Stark shift of phenylacetylene at 150 kV/cm

Treat phenylacetylene (SMILES C#Cc1ccccc1) as a rigid rotor with principal axes a, b and c, ignoring nuclear spin. Its calculated dipole (B3LYP/def2-SVPD) is 0.69 D along the a axis. With no angular momentum about the field, a state is a function of the field's direction n = (x, y, z) in the frame (a, b, c). In GHz, with its rounded rotational constants, a coupling of 0.5034 per D·kV/cm and L = −i n×∇ on the unit sphere,

H = 5.66 L_x² + 1.52 L_y² + 1.2 L_z² − 52.1x.

Bound its lowest eigenvalue E, and how well 150 kV/cm orients the dipole. All claims are about this model, not about experiment.

Bounds, including derived ones and any figure marked "at least", are rounded outwards (lower ones down, upper ones up). Gaps and percentages come from the printed bounds.

The field term alone gives E ≥ −52.1. To use the kinetic energy, take Barta's bound E ≥ min Hψ/ψ with ψ = exp(k·n). The linear part of this local energy is (2.72k_x − 52.1)x, when k_y = k_z = 0, and the rest is −5.66(n×k)_x² − 1.52(n×k)_y² − 1.2(n×k)_z². Cancelling the linear part, with k ≈ (19.2, 0, 0), proves E ≥ −558, worse than before. The better choice k = (3.9, 0, 0) has

Hψ/ψ ≈ −41.492x − 18.252y² − 23.1192z².

Add 23.12(x² + y² + z² − 1), which is zero, and complete the squares:

23.12(x − 0.8973)² + 4.868y² + 0.0008z² − 41.7358.

Done in exact fractions, this gives E ≥ −41.736.

From above, k = (4.4, 0, 0) has |⟨n⟩| = coth 2|k| − 1/(2|k|) = 0.8863637, with |k| = 4.400000, and energy (0.8863637/4.400000)(1.36·4.4² − 52.1·4.4). Hence E ≤ −40.875.

For a convergent ladder, keep the spherical harmonics up to J, and within the rest replace the field term by its minimum, −52.1. That lowers H and leaves only shell J + 1 coupled; higher shells lie above 1.2(J + 2)(J + 3) − 52.1. At J = 0 the coupled levels solve E = −52.1²/[3(−49.38 − E)], the rest of shell 1 lies at −45.24 and −44.92, and the bound is the least of all these.

J | lower | Ritz (upper) | gap/|E| | time
0 | −64 | 0 | 157% | 5 ms
1 | −60 | −28 | 78% | 6 ms
2 | −53 | −37 | 39% | 6 ms
3 | −44.9 | −40.0 | 12% | 6 ms
4 | −41.25 | −40.75 | 1.2% | 7 ms
5 | −40.914 | −40.879 | 0.086% | 9 ms
6 | −40.8950 | −40.8930 | 0.0049% | 10 ms
7 | −40.894142 | −40.894060 | 0.00020% | 10 ms
8 | −40.894112 | −40.894108 | 9.8×10⁻⁶% | 20 ms

So the exponentials miss E by 2.1% from below and 0.047% from above, and the ladder passes them at J = 4 and J = 5. Second-order perturbation theory, −(52.1²/2.72)/3 = −333, is too low by at least 290. Harmonic libration about the field, with quanta 11.18 and 12.59, gives half their sum less 52.1, or −40.22, too high by at least 0.67.

E is concave in the field, and its slope against the relative field is −52.1⟨cos⟩, for the angle between dipole and field. At 148.5 and 151.5 kV/cm it is at least −40.43277 and −41.35576, against at most −40.8941 midway. So (−40.43277 + 40.8941)/0.01 ≤ 52.1⟨cos⟩ ≤ (−40.8941 + 41.35576)/0.01, and for phenylacetylene ⟨cos⟩ lies in [0.88547, 0.88611]. The next eigenvalue of this H, 2.72 above E without a field, lies in [−25.33516, −25.33510] by the last row's matrices, which is 15.5589 to 15.5591 above it.

Gaps and ratios use the printed bounds unless stated. Intermediate decimals and uncertified values are each rounded from full precision. The comparisons with E use the table's best bounds, which are tighter than the worked exponentials'.